Three protons and three neutrons in the 0g9/2 shell with a Gaussian force: bounds on the lowest I = 2, T = 0 level

Three protons and three neutrons occupy one j = 9/2 orbit, a finite basis of 20 states, as in the simplest model of ⁸⁶Tc on a ⁸⁰Zr core. In MeV,
H = −2 n₀ − 1.25 n₁ − 0.97 n₂ − 0.9 n₃ − 0.49 n₄ − 0.71 n₅ − 0.3 n₆ − 0.8 n₇ − 0.23 n₈ − 2.03 n₉,
where n_J counts the pairs of angular momentum J = 0, …, 9 (isospin 1 for even J, 0 for odd). The pair energies come, scaled and rounded, from an attraction ∝ exp(−r²/μ²) that acts only in even partial waves, with μ = 1 in units of the oscillator length. Bound E, the lowest of the ten levels with total spin I = 2 and isospin T = 0.

After allowing for any numerical error, bounds are rounded outwards (lower ones down, upper ones up), and the certificate's collected terms down. Gaps and percentages come from the printed numbers.

⟨H⟩ depends only on the mean n_J ≥ 0, so minimizing it under any conditions that every state obeys bounds E from below. There are 6·5/2 = 15 pairs, so E ≥ 15·(−2.03) = −30.45. Written as a sum over pairs, T² fixes Y = n₀ + n₂ + n₄ + n₆ + n₈ at T(T + 1)/2 + 3·6·4/8 = 9. Likewise I² fixes X = 2 n₁ + 6 n₂ + 12 n₃ + 20 n₄ + 30 n₅ + 42 n₆ + 56 n₇ + 72 n₈ + 90 n₉ at I(I + 1) + 6·4·j(j + 1) = 6 + 594 = 600. These sum rules give −28.71, at n₀ = 49/6, n₈ = 5/6 and n₉ = 6.

The square of the rank-k multipole operator (k = 2, …, 9) can't be negative. Recoupled into pairs, it is G_k = 6 + 2 Σ R_k(J) n_J ≥ 0, with R_k(J) = −10(−1)^J{9/2 9/2 J; 9/2 9/2 k} (a 6j symbol). The isovector one (k ≥ 1) is G′_k = 18 + 2 (Σ_(J even) − 3 Σ_(J odd)) R_k(J) n_J ≥ 0. The SO(5) quasi-spin Casimir gives n₀ = [(6 − v)(20 − v)/4 + t(t + 1)]/10 at seniority v and reduced isospin t. State counting allows (v, t) = (4, 1) and (6, 0), with n₀ = 1 and 0, so n₀ ≤ 1.

Of these 18 inequalities the minimum violates eight. Each step imposes the violated one that raises the bound most. Only the closest runners-up are named, and bounds come from the unrounded minima.
1. G₉ = 6 − (92378 n₀ − 75582 n₁ + 50388 n₂ − 27132 n₃ + 11628 n₄ − 3876 n₅ + 969 n₆ − 171 n₇ + 19 n₈ − n₉)/46189 is −10.3 there. Imposing G₉ ≥ 0 gives E ≥ −21.26, at n₀ ≈ 5.07, n₁ ≈ 2.53, n₈ ≈ 3.93 and n₉ ≈ 3.47. In its place, n₀ ≤ 1 would give −21.81, G′₁ (which was −27) would give −23.12 and G′₃ (which was −9.7) would give −24.99.
2. Imposing n₀ ≤ 1 gives E ≥ −19.33, at n₀ = 1, n₁ ≈ 0.580, n₂ ≈ 3.50, n₄ ≈ 4.50 and n₉ ≈ 5.42. In its place, G₅ (which was −7.7) would give −20.34, G₇ (which was −3.6) would give −20.71 and G₃ (which was −9.8) would give −20.83.
3. G′₁ = 18 − (198 n₀ − 570 n₁ + 174 n₂ − 450 n₃ + 118 n₄ − 234 n₅ + 30 n₆ + 78 n₇ − 90 n₈ + 486 n₉)/99 is −18.8 there. Imposing G′₁ ≥ 0 gives E ≥ −18.45, at n₀ = 1, n₁ ≈ 1.90, n₂ = 465/88, n₈ = 239/88 and n₉ ≈ 4.10.
4. G₃ = 6 − (6006 n₀ + 4550 n₁ + 2093 n₂ − 555 n₃ − 2429 n₄ − 2709 n₅ − 1120 n₆ + 1568 n₇ + 2940 n₈ − 1764 n₉)/3003 is −2.81 there. Imposing G₃ ≥ 0 gives E ≥ −17.87, at n₀ = 1, n₁ ≈ 1.90, n₂ ≈ 3.87, n₄ ≈ 1.80, n₈ ≈ 2.33 and n₉ ≈ 4.10.
Now all 18 hold, and G₉ is no longer tight. For a certificate, subtract the conditions with rounded multipliers, collect terms, and give all 15 pairs the lowest coefficient:
H ≥ H − 0.6886 (1 − n₀) − 0.1602 G′₁ − 0.2063 G₃ − 1.292 (Y − 9) − 0.005622 (X − 600)
≥ 10.1912 − 1.8704 n₀ − 1.8711 n₁ − 1.8704 n₂ − 1.7338 n₃ − 1.8704 n₄ − 1.4435 n₅ − 1.8566 n₆ − 0.8809 n₇ − 1.8705 n₈ − 1.8708 n₉
≥ 10.1912 − 15·1.8711 ≥ −17.88. The unrounded certificate, which isn't printed, proves the stronger −17.87.
Leaving out one group at a time, the linear program falls to −19.33 without the G′_k, to −19.03 without seniority and to −18.45 without the odd-rank G_k, and can spare the even-rank G_k.

Trial states in this sector bound E from above. One of greatest G₂, with n_J ≈ 0.80, 0.84, 2.19, 1.20, 2.23, 0.81, 0.76, 0.89, 3.01, 2.25, gives E ≤ −13.74. The best I = 2, T = 0 vector in 858 determinants (0.3 s), with n_J ≈ 0.86, 0.55, 2.14, 1.39, 2.29, 0.76, 1.00, 0.99, 2.72, 2.31, gives E ≤ −13.79. The best vector's excess of 4.09 MeV over −17.88 comes from the certificate's terms (multiplier times value in the unrounded state), led by 0.1602·11.1 for G′₁ (43%), 0.9902·0.986 for n₇ (24%), 0.2063·3.31 for G₃ (17%), 0.4276·0.763 for n₅ (8%) and 0.1373·1.39 for n₃ (5%).

For O of the form a†a†a† (T1) or a†a†a (T2), the three-body terms of O†O + OO† ≥ 0 cancel, which leaves 49 matrix conditions on the n_J, of size ≤ 10. Step 4 violates 20, above all T2 at rank 11/2 and isospin 1/2. That one implies 7 n₀ + 38 n₁ − 15 n₂ + 123 n₃ − 4 n₄ + 82 n₅ + 10 n₆ + 38 n₇ + 24 n₈ − 43 n₉ ≥ 0, where step 4 has −106, and this cut alone gives −17.71. With all 49, a minimum (uncertified) has n_J ≈ 1.00, 1.02, 3.72, 0.80, 1.60, 0.49, 0.00, 0.19, 2.68, 3.50.
conditions | E ≥ | gap | time
sum rules | −28.71 | 594% | <1 ms
linear program | −17.87 | 163% | 2 ms
+ T1 | −17.87 | 163% | 30 ms
+ T2 | −16.62 | 113% | 90 ms
Gaps to the upper bound are shares of the 2.51 MeV of binding below −11.28, the mean energy of all T = 0 states. So −16.62 ≤ E ≤ −13.79 MeV, with the lower bound from the T2 row, whose own certificate isn't printed.

Adding ⟨H⟩ ≤ −13.79 and extremizing each n_J encloses its mean in the true lowest state.
J | linear program | + T1, T2
0 | 0.00 to 1.00 | 0.00 to 1.00
1 | 0.00 to 2.87 | 0.00 to 2.33
2 | 0.00 to 6.38 | 0.00 to 5.05
3 | 0.00 to 3.90 | 0.00 to 3.07
4 | 0.00 to 7.94 | 0.00 to 6.57
5 | 0.00 to 3.56 | 0.00 to 2.74
6 | 0.00 to 7.02 | 0.00 to 6.45
7 | 0.00 to 4.12 | 0.00 to 2.84
8 | 0.00 to 4.66 | 0.00 to 4.00
9 | 1.56 to 4.10 | 1.83 to 3.52